Bose–Hubbard model on the dice lattice at filling 1/4

Each site of the infinite dice lattice (a triangular array of A sites, with a B site in every triangle joined to its corners) holds any number of bosons, n = b†b. An A site (1/3 of all) has 6 neighbours, and a B site has 3 neighbours.
H = −Σ_⟨ij⟩ K_ij + Σ u_i, with K_ij = b_i†b_j + h.c. and u = 20n(n − 1), to which B sites add −40n.
Bound e, the lowest energy per site at mean density ⟨n⟩ = 1/4.

Bounds and percentage ranges are rounded outwards (lower ends down, upper ends up). Gaps and other percentages come from the printed numbers.

Anderson's bound writes H as a sum of overlapping cluster Hamiltonians h, each at least its lowest level. A chemical potential handles the density: replacing u by v = u + 40.4n shifts e by 10.1. Each h conserves N = Σ n, so small N can be diagonalized (levels at or near the minimum are rounded down, to certified floors). For the tail of large N, h is bounded by a sum of one-site floors, since ±K_ij ≤ n_i + n_j.
A bond, from A to B, has h = −K₁₂ + (1/6)v₁ + (1/3)v₂. On |0, 2⟩, |1, 1⟩, |2, 0⟩ it is [13.6, −√2, 0; −√2, 103/15, −√2; 0, −√2, 302/15]. For N = 0…2 the lowest levels are 0, −0.0149, 6.441. For whole n the floor is (10/3)n² + 2.4n ≥ 8n − 34/15 on A and (20/3)n² − (113/15)n ≥ 8n − 133/15 on B, so h ≥ 8N − 167/15, which is at least 4.8666 from N = 2 on. So e ≥ −10.1 + 2 × (−0.0149) ≥ −10.130.

For the star of bonds around an A site, let h be u + 40.2n at the centre, plus the mean of 2u + 80.4n − 6K over its 6 neighbours. For N = 0…6 the lowest levels are 0, −0.082, −0.1159, −0.1, −0.035, 0.081, 0.248. For whole n the floor is 20n² + 14.2n ≥ 9n on the centre and (20/3)n² − 7.6n ≥ 9n − 149/15 on each of 6 tips, so h ≥ 9N − 59.6, which is at least 3.4 from N = 7 on. The stars add up to H with u replaced by u + 40.2n, so e ≥ −10.05 + 1/3 × (−0.1159) ≥ −10.089.

Trial states bound e from above. The best Gutzwiller product of one-site states that was found has probabilities P(0), P(1), … ≈ 0.995, 0.005, <0.001, … with |⟨b⟩| = 0.07 on A, and 0.628, 0.372, <0.001, … with |⟨b⟩| = 0.49 on B. From its unrounded amplitudes, on-site energy −9.9289 and hopping −0.1416 give e ≤ −10.070. Products of clusters of 2 and 1 sites, holding 1/6 of the bonds, give −10.071. Those of 4 sites, holding 5/12 of the bonds, give −10.073.

In the table, a cluster's bonds first have equal weights within a class, each with its share of its ends. Then each u, n and bond gets its own weight. The chemical potential is optimized for every entry. Sectors up to the listed N (lower for a row's smaller clusters) are certified one by one, on symmetric states, which hold the lowest level by Perron–Frobenius. A double star is a bond and every bond that touches it. 'With all neighbours' adds every adjacent site, and all bonds among them. Gaps from the reweighted bounds to −10.073 are relative to T = 0.147, the size of the hopping energy in the cluster product.
clusters | sites | N ≤ | states in the largest sector | e ≥ (equal) | e ≥ (reweighted) | gap | seconds
bonds | 2 | 24 | 25 | −10.112 | −10.112 | 27% | 0.1
4-rings | 4 | 5 | 20 | −10.112 | −10.112 | 27% | 0.05
two 4-rings on one bond | 6 | 7 | 416 | −10.105 | −10.105 | 22% | 0.3
stars | 7, 4 | 7 | 44 | −10.112 | −10.088 | 10% | 0.2
double stars | 9 | 9 | 1132 | −10.099 | −10.088 | 10% | 0.6
bonds with all neighbours | 9 | 9 | 4551 | −10.094 | −10.088 | 10% | 1

Once averaged over the lattice's symmetries, a state has the same ⟨n⟩, ⟨u⟩ and ⟨K⟩ throughout each class, and reweighting exploits that. The optimum of the equally weighted bonds with all neighbours has these uncertified averages:
part | averages | its best share of the class's u or K
α: 1 A site of degree 6 | ⟨n⟩ = 0.01, ⟨u⟩ = 0.0002 | 0.87
β: 1 B site of degree 3 | ⟨n⟩ = 0.46, ⟨u⟩ = −18.26 | 0.19
γ: 3 B sites of degree 1 | ⟨n⟩ = 0.26, ⟨u⟩ = −10.58 | 0.46
δ: 2 B sites of degree 2 | ⟨n⟩ = 0.39, ⟨u⟩ = −15.53 | 0.35
ε: 2 A sites of degree 2 | ⟨n⟩ = 0.01, ⟨u⟩ = 0.0001 | 0.13
1 bond α–β | ⟨K⟩ = 0.09 | 0.17
3 bonds α–γ | ⟨K⟩ = 0.07 | 0.49
2 bonds α–δ | ⟨K⟩ = 0.09 | 0.34
2 bonds β–ε | ⟨K⟩ = 0.12 | <0.01
2 bonds δ–ε | ⟨K⟩ = 0.11 | <0.01
After reweighting, ⟨u⟩ = 0.000002 to 0.0003 on A sites, ⟨u⟩ = −14.87 on B sites and ⟨K⟩ = 0.09 on bonds. Leaving the weights of n, of u or of the bonds unoptimized gives −10.092, −10.088 or −10.092. With all weights free, also making equivalent sites agree on every P(n) up to n = 4 adds nothing visible. At the reweighted optimum (−10.088) the 9-site cluster has N = 2 and 3 with weights 0.75 and 0.25. Thus −10.088 ≤ e ≤ −10.073, and the Gutzwiller bound is too high by 2.0% to 13% of T.

With the hopping scaled by s, using reweighted bonds with all neighbours:
s | e ≥ | Gutzwiller e ≤ | its largest |⟨b⟩|
1/4 | −10.006 | −10.004 | 0.48
1/2 | −10.022 | −10.017 | 0.48
3/4 | −10.050 | −10.039 | 0.49
5/4 | −10.137 | −10.110 | 0.49
3/2 | −10.196 | −10.159 | 0.49
2 | −10.347 (limited by the tail) | −10.284 | 0.50
As e is concave in s, the true hopping energy at s = 1 is at least (−10.196 + 10.073)/0.5 = −0.246 and at most (−10.073 + 10.022)/0.5 = −0.102.